Two-sided bounds on the ionization energies of HSB

HSB lies in the yz plane, with z pointing from S to B and H on the +y side. It has S–H = 1.36 Å, S–B = 1.81 Å and ∠HSB = 87°. Ĥ is the Coulomb Hamiltonian of 8 electrons (14 more are frozen) in 8 orbitals: 7a′² 8a′² 2a″² 9a′² of Hartree–Fock (RHF) in cc-pVDZ, and the 4 virtual combinations closest to the STO-3G space. Its rounded integrals define a finite-basis problem, not the continuum one. Energies are in eV, with totals counted from E(RHF) = −422.717 Eh. The Fock levels are 7a′ −16.72 (47% on S), 8a′ −14.95 (73% on S), 2a″ −11.52 (89% on S), 9a′ −9.48 (82% on B), 10a′ 4.65 (94% on B), 3a″ 5.12 (89% on B), 11a′ 9.62 (50% on S) and 12a′ 13.03 (53% on B). Percentages are uncertified weights of orbitals on atoms and, below, of vectors in excitations i → a of the RHF determinant (only the largest are listed).

ψ is the lowest of 924 ¹A′ states (in Cs). Bound the vertical ionization energies I₁ ≤ I₂ ≤ …, counted within each symmetry, to ²A′ and ²A″ states of HSB⁺ in the same orbitals, with trial spaces of up to n + 1 holes and n particles (1h, 2h1p, …) and sharp floors under higher levels. Bounds are rounded outwards. Widths are taken from the printed bounds; other table entries, intermediate steps and diagnostics use unrounded values.

As exceptions, the intervals for I + ε and comparisons between bounds come from the printed numbers. In the tables, the Ritz value θ₁ is an upper bound, and so is rounded up.

A converged Temple bound fixes ψ's energy at −1.6178. Counted from there, Ritz values θ_j are upper bounds on I_j. Let W be the Gram matrix of their residuals, with W₁₁ = σ₁². Let β_m be level m + 1, rounded down after an untimed diagonalization and proved by a Cholesky factorization, so that I_(m+1) ≥ β_m. If θ_m < β_m, the eigenvalues of the m×m matrix θ_j δ_jk − W_jk/√((β_m − θ_j)(β_m − θ_k)) are lower bounds on I₁ to I_m (Lehmann; Temple for m = 1).

²A′ has 1204 states, beginning with 87% 9a′ hole, 86% 9a′² → 10a′, 43% 8a′ hole and 43% 8a′ hole, and β₁ = 12.82, β₂ = 14.00 and β₃ = 15.00. The bare 9a′ hole has θ = 9.480 + 1.618, and 34% of its variance is from 2h1p terms; its largest part is 8.5% 7a′ 9a′ → 12a′. At 4h3p, θ₁ = 8.916, θ₂ = 12.863, W₁₁ = 1.618, W₂₂ = 2.006 and |W₁₂| = 0.1238. Temple gives I₁ ≥ 8.916 − 1.618/(12.82 − 8.916) ≈ 8.50. For m = 2 the diagonal is 8.916 − 1.618/5.084 = 8.60 and 12.863 − 2.006/1.137 = 11.10, and the coupling 0.1238/√(5.084×1.137) = 0.0515, so I₁ ≥ 8.59 and I₂ ≥ 11.09.
space | size | ms | θ₁ | σ₁ | I₁ ≥ (m = 1) | I₁ ≥ (m = 2) | I₁ ≥ (m = 3) | I₂ without β₁ | I₃ without β₂
1h | 3 | 6 | 11.10 | 7.12 | −18.35 | – | – | ≤ 16.58 | ≤ 18.34
2h1p | 39 | 6 | 10.06 | 6.20 | −3.84 | – | – | ≤ 14.10 | ≤ 15.22
3h2p | 215 | 10 | 8.97 | 1.90 | 8.02 | −36.59 | −2.36 | [8.24, 13.54] | [8.41, 14.28]
4h3p | 602 | 36 | 8.92 | 1.27 | 8.50 | 8.59 | 8.63 | [11.88, 12.87] | [12.21, 14.04]
5h4p | 989 | 140 | 8.8902 | 0.244 | 8.8749 | 8.8784 | 8.8803 | [12.54, 12.84] | [13.85, 14.01]
6h5p | 1165 | 220 | 8.8896 | 0.0896 | 8.8874 | 8.8879 | 8.8882 | [12.8169, 12.8259] | [13.9955, 14.0044]
At 6h5p, m = 3 is 1.6 times as tight as Temple. At 3h2p, m = 2 is 48 times looser than Temple.

²A″ has 1148 states, beginning with 88% 2a″ hole, 89% 2a″ 9a′ → 10a′, 87% 9a′² → 3a″ and 93% 2a″ 9a′ → 10a′, and β₁ = 13.15, β₂ = 13.93 and β₃ = 16.32. The bare 2a″ hole has θ = 11.523 + 1.618, and 22% of its variance is from 2h1p terms; its largest part is 7.8% 7a′² 2a″ → 11a′². At 3h2p, Temple gives I₁ ≥ 11.193 − 2.464²/(13.15 − 11.193) ≈ 8.09.
space | size | ms | θ₁ | σ₁ | I₁ ≥ (m = 1) | I₁ ≥ (m = 2) | I₁ ≥ (m = 3)
1h | 1 | 3 | 13.15 | 7.07 | −5414 | – | –
2h1p | 29 | 6 | 12.49 | 5.77 | −37.87 | – | −6.83
3h2p | 197 | 10 | 11.20 | 2.46 | 8.09 | −47.75 | 3.59
4h3p | 574 | 39 | 11.11 | 1.40 | 10.14 | 10.30 | 10.72
5h4p | 951 | 100 | 11.069 | 0.383 | 10.998 | 11.017 | 11.040
6h5p | 1119 | 170 | 11.0668 | 0.105 | 11.0614 | 11.0628 | 11.0646
At 4h3p, m = 3 is 2.5 times as tight as Temple. At 3h2p, m = 2 is 19 times looser than Temple.

The best bounds, including those from β, compare with Koopmans' theorem (ε is the Fock level, as rounded) as follows, for the distinct tabulated levels enclosed to within 2 eV:
state | largest part | I | width/I | Koopmans' −ε | I + ε
1 ²A′ | 87% 9a′ hole | [8.8882, 8.8896] | 0.016% | 9.48 | [−0.5918, −0.5904]
1 ²A″ | 88% 2a″ hole | [11.0646, 11.0668] | 0.020% | 11.52 | [−0.4554, −0.4532]
2 ²A′ | 86% 9a′² → 10a′ | [12.82, 12.8259] | 0.046% | – | –
3 ²A′ | 43% 8a′ hole | [14.00, 14.0044] | 0.031% | – | –